Delsarte–Yudin bounds for 60 particles on the sphere S⁷ with the Riesz repulsion 1/√r

N = 60 classical particles lie on the unit sphere in ℝ⁸, and r is the chord between two. The energy E sums 1/√r over all 1770 pairs, and E₀ is its minimum.

Bounds are rounded outwards (lower ones down, upper ones up). Gaps come from the printed bounds.

With t = x·y = 1 − r²/2, a pair has f(t) = 1/(2 − 2t)^(1/4). The zonal polynomials of S⁷ are P₁ = t, P₂ = (8t² − 1)/7, P₃ = (10t³ − 3t)/7, P₄ = (40t⁴ − 20t² + 1)/21, P₅ = (56t⁵ − 40t³ + 5t)/21, … By the addition theorem, each structure factor S_k = 1 + (1/30) Σ_pairs P_k(t) is a sum of squares. For h = Σ c_k P_k,
E = 1800 c₀ − 30 h(1) + Σ_pairs (f − h) + 30 Σ_(k≥1) c_k S_k,
so E₀ ≥ 1800 c₀ − 30 h(1) if h ≤ f and c₁, c₂, … ≥ 0.

Where should h touch f? The uniform moments are ⟨t^j⟩ = 0, 1/8, 0, 3/80, 0, … If S₁ to S_m vanished, a particle's 59 partners would have Σ t^j = 60⟨t^j⟩ − 1 = −1, 13/2, −1, 5/4, −1, … up to j = m. Rule m, the Gauss or Radau quadrature for these sums, puts w partners at each root t of a polynomial. As f's derivatives are nonnegative, its Hermite interpolant there is an h ≤ f. Each has c_k ≥ 0, and proves E₀ ≥ 30 Σ w f. The last column is the rule's own 1 + Σ w P_(m+1)(t), which no real configuration can make negative. All entries are calculated from the unrounded t and w.
m | polynomial | t (w) | f(t) | lower bound | S_(m+1)
1 | 59t + 1 | −0.017 (59) | 0.8374 | 1482.1 | −7.4
2 | (t + 1)(116t − 11) | −1 (6.02), 0.095 (52.98) | 0.7071, 0.8621 | 1497.91 | −7.1
3 | 102t² + 14t − 11 | −0.404 (24.96), 0.267 (34.04) | 0.7725, 0.9088 | 1506.474 | −0.78
4 | (t + 1)(110t² + 6t − 11) | −1 (0.65), −0.345 (27.23), 0.290 (31.13) | 0.7071, 0.7809, 0.9161 | 1507.008 | 0.76
At m = 5, 40t³ + 70t² + 2t − 7 has a root outside (−1, 1). Rule 4 has S₆ = 3.0, S₇ = 0.060, S₈ = 0.92, S₉ = 0.50, S₁₀ = 1.9, and nothing negative up to k = 18, so by duality those degrees add nothing.

For an explicit h of degree 4, round the nodes to −1, −0.3, −0.3, 0.3, 0.3 (doubled where h is tangent). Calculated unrounded and shown to 6 decimals, f's divided differences are
order 0: 0.707107, 0.787511, 0.787511, 0.919323, 0.919323
order 1: 0.114863, 0.151444, 0.219686, 0.32833
order 2: 0.052259, 0.113736, 0.181072
order 3: 0.04729, 0.112227
order 4: 0.049952
h = 0.707107 + 0.114863(t + 1) + 0.052259(t + 1)(t + 0.3) + 0.04729(t + 1)(t + 0.3)² + 0.049952(t + 1)(t + 0.3)²(t − 0.3)
= 0.840555 + 0.209586t + 0.138413t² + 0.112227t³ + 0.049952t⁴
= 0.85973 + 0.243254 P₁ + 0.142965 P₂ + 0.078559 P₃ + 0.026225 P₄.
Here f − h = (t + 1)(t + 0.3)²(t − 0.3)² f⁽⁵⁾(ξ)/120 ≥ 0, h(1) = 1.35073 and E₀ ≥ 1506.99.

The best of 1000 numerical descents has, numerically, 14 kinds of site, with t from −0.999 to 0.420. Its verified energy gives 1507.008 ≤ E₀ ≤ 1507.299. Random positions average 1525.88, so the correlation energy (the amount that the upper bound saves) is 18.58. Relative to the correlation energy, the gap is 136% at degree 1, 51% at 2, 4.4% at 3 and 1.6% at 4.

Of the remaining gap of 0.291, Σ (f − h) supplies 79.2% (all shares are uncertified, and from unrounded values). Here the trial's pairs are assigned to the relaxed optimum's nearest shell in t:
r | partners, relaxed | partners, trial | share of gap
1.192 | 31.1 | 31.47 | 46.0%
1.640 | 27.2 | 27.2 | 32.4%
2.000 | 0.65 | 0.33 | 0.8%
The S_k supply 20.8%. Forbidding P_k at degree 4 adds the last column to the relative gap. A 0 means zero within the solvers' tolerance.
k | c_k | relaxed S_k | trial S_k | share of gap | loss
1 | 0.243 | 0 | 3.6×10⁻⁹ | under 0.1% | 898%
2 | 0.142 | 0 | 0.0010 | 1.5% | 134%
3 | 0.0761 | 0 | 0.0014 | 1.1% | 49%
4 | 0.0242 | 0 | 0.073 | 18.2% | 2.9%

No slack term can exceed the gap, so a ground state has every r ≥ 0.41 (by interval bounds on the last f − h; the trial's least is 1.077) and S₁ ≤ 0.291/(30c₁) ≤ 0.040, or |Σx| ≤ 1.6.